Closed-form bounds for a benzenoid C₃₄H₂₀ hydrocarbon of eight rings in the Hubbard model

The molecule is C₃₄H₂₀, with the SMILES c1ccc2cc3c(ccc4ccc5c6ccccc6c6cc7ccccc7cc6c5c43)cc2c1. Its 34 carbons, numbered in that order, have one π orbital each, and the 41 bonds are 1–2–…–31, 32–33–34, 1–34, 4–33, 6–31, 7–32, 10–31, 13–30, 14–19, 20–29 and 22–27. The Hamiltonian is H = −t Σ hᵢⱼ + U Σ nᵢ↑nᵢ↓, where hᵢⱼ = Σσ (c†ᵢσ cⱼσ + h.c.) hops along a bond. Here t = 1 and U = 12, so energies are in units of t.

We bracket E₀, the lowest energy of this finite lattice model with 34 π electrons, from the bond graph and its spectrum. Working figures are rounded, while bounds come from interval arithmetic.

Bounds are rounded outwards (lower ones down, upper ones up), and working figures to the nearest. Gaps and percentages come from the printed bounds.

The graph is bipartite, with the 17 atoms 1, 3, 5, 7, 9, 11, 13, 15, 17, 19, 21, 23, 25, 27, 29, 31 and 33 on one sublattice and 17 on the other, so by Lieb's theorem the ground state has spin 0. Its adjacency matrix A has no zero eigenvalues, and the eigenvalues are ±x, where y = x² solves y¹⁷ − 41y¹⁶ + 758y¹⁵ − … − 2116 = 0. So x = 2.6180, 2.4188, 2.2288, 2.1166, 1.7981, 1.7280, 1.5114, 1.4142, 1.3591, 1.2161, 1.1448, 1.1233, 0.9247, 0.8562, 0.6594, 0.4934 and 0.4235. Dropping the repulsion gives E₀ ≥ −2Σx ≥ −48.069.

At half filling the repulsion equals 6Σ(nᵢ − 1)². Give each atom all of its repulsion and half of each hop. Its d neighbours act as one orbital with hopping √d/2, so that star's lowest energy is 3 − √(9 + d). With 20 of degree 2 and 14 of degree 3, E₀ ≥ −20×0.3167 − 14×0.4642 = −12.8328.

Langer and Mattis's bound splits H − 102 by spin, into two copies of Tσ + 3Σsᵢ(nᵢσ − ½), where Tσ is one spin's hopping and sᵢ = 2nᵢ,−σ − 1 = ±1 is conserved. With s the diagonal matrix of those signs, each is at least −½tr√(A² + 9 − 3(As + sA)). Changing sign on one sublattice reverses only the last term, so by concavity it can be dropped:
E₀ ≥ 102 − tr√(A² + 9) ≈ 102 − 2(3.9817 + 3.8536 + 3.7373 + 3.6715 + 3.4976 + 3.4621 + 3.3592 + 3.3166 + 3.2935 + 3.2371 + 3.2110 + 3.2034 + 3.1393 + 3.1198 + 3.0716 + 3.0403 + 3.0297) = −12.4506, and the certified bound is E₀ ≥ −12.451.

For upper bounds, let the two spins fill the negative levels of −A with opposite staggered potentials ±Δ. At Δ = 5.8, with ω = √(x² + Δ²), each eigenvalue ±x contributes −x²/ω to the hopping energy and Δ/ω to the total staggered moment.

x | eigenvalues | ω | x²/ω | Δ/ω
2.6180 | 2 | 6.3635 | 1.0771 | 0.9114
2.4188 | 2 | 6.2842 | 0.9310 | 0.9229
2.2288 | 2 | 6.2135 | 0.7995 | 0.9335
2.1166 | 2 | 6.1741 | 0.7256 | 0.9394
1.7981 | 2 | 6.0723 | 0.5324 | 0.9552
1.7280 | 2 | 6.0519 | 0.4934 | 0.9584
1.5114 | 2 | 5.9937 | 0.3811 | 0.9677
1.4142 | 2 | 5.9699 | 0.3350 | 0.9715
1.3591 | 2 | 5.9571 | 0.3101 | 0.9736
1.2161 | 2 | 5.9261 | 0.2496 | 0.9787
1.1448 | 2 | 5.9119 | 0.2217 | 0.9811
1.1233 | 2 | 5.9078 | 0.2136 | 0.9818
0.9247 | 2 | 5.8733 | 0.1456 | 0.9875
0.8562 | 2 | 5.8629 | 0.1250 | 0.9893
0.6594 | 2 | 5.8374 | 0.0745 | 0.9936
0.4934 | 2 | 5.8209 | 0.0418 | 0.9964
0.4235 | 2 | 5.8154 | 0.0308 | 0.9974

The hopping energy is −13.3756, and the moment per atom is m = 0.96702. Each atom's double occupancy is (1 − mᵢ²)/4, and uneven moments only lower the total, so this spin-density wave's repulsion is at most 102(1 − m²) ≈ 6.6170, and E₀ ≤ −6.758. A self-consistent unrestricted determinant reaches −6.762.

A product of singlets puts the six-electron ground state on the hexagons {1, 2, 3, 4, 33, 34}, {10, 11, 12, 13, 30, 31}, {14, 15, 16, 17, 18, 19} and {20, 21, 22, 27, 28, 29} (at most −1.3998 each) and the two-electron one on 5–6, 7–32, 8–9, 23–24 and 25–26 (6 − √40 = −0.32456 each). The other 12 bonds average to zero, so E₀ ≤ −7.221.

With the product of singlets, −12.451 ≤ E₀ ≤ −7.221, a gap of 72% of that state's binding energy from separate atoms. Redoing the closed-form constructions at other U, with Δ retuned (to 0, the free determinant, for U ≤ 2), gives:

U | E₀ ≥ | ≤ spin-density wave | ≤ product of singlets | gap to the best of these
0.5 | −44.063 | −43.818 | −37.928 | 0.56%
1 | −40.523 | −39.568 | −34.212 | 2.4%
2 | −34.643 | −31.068 | −27.817 | 12%
4 | −26.331 | −18.773 | −18.816 | 40%
8 | −17.150 | −10.004 | −10.553 | 63%
16 | −9.690 | −5.092 | −5.472 | 77%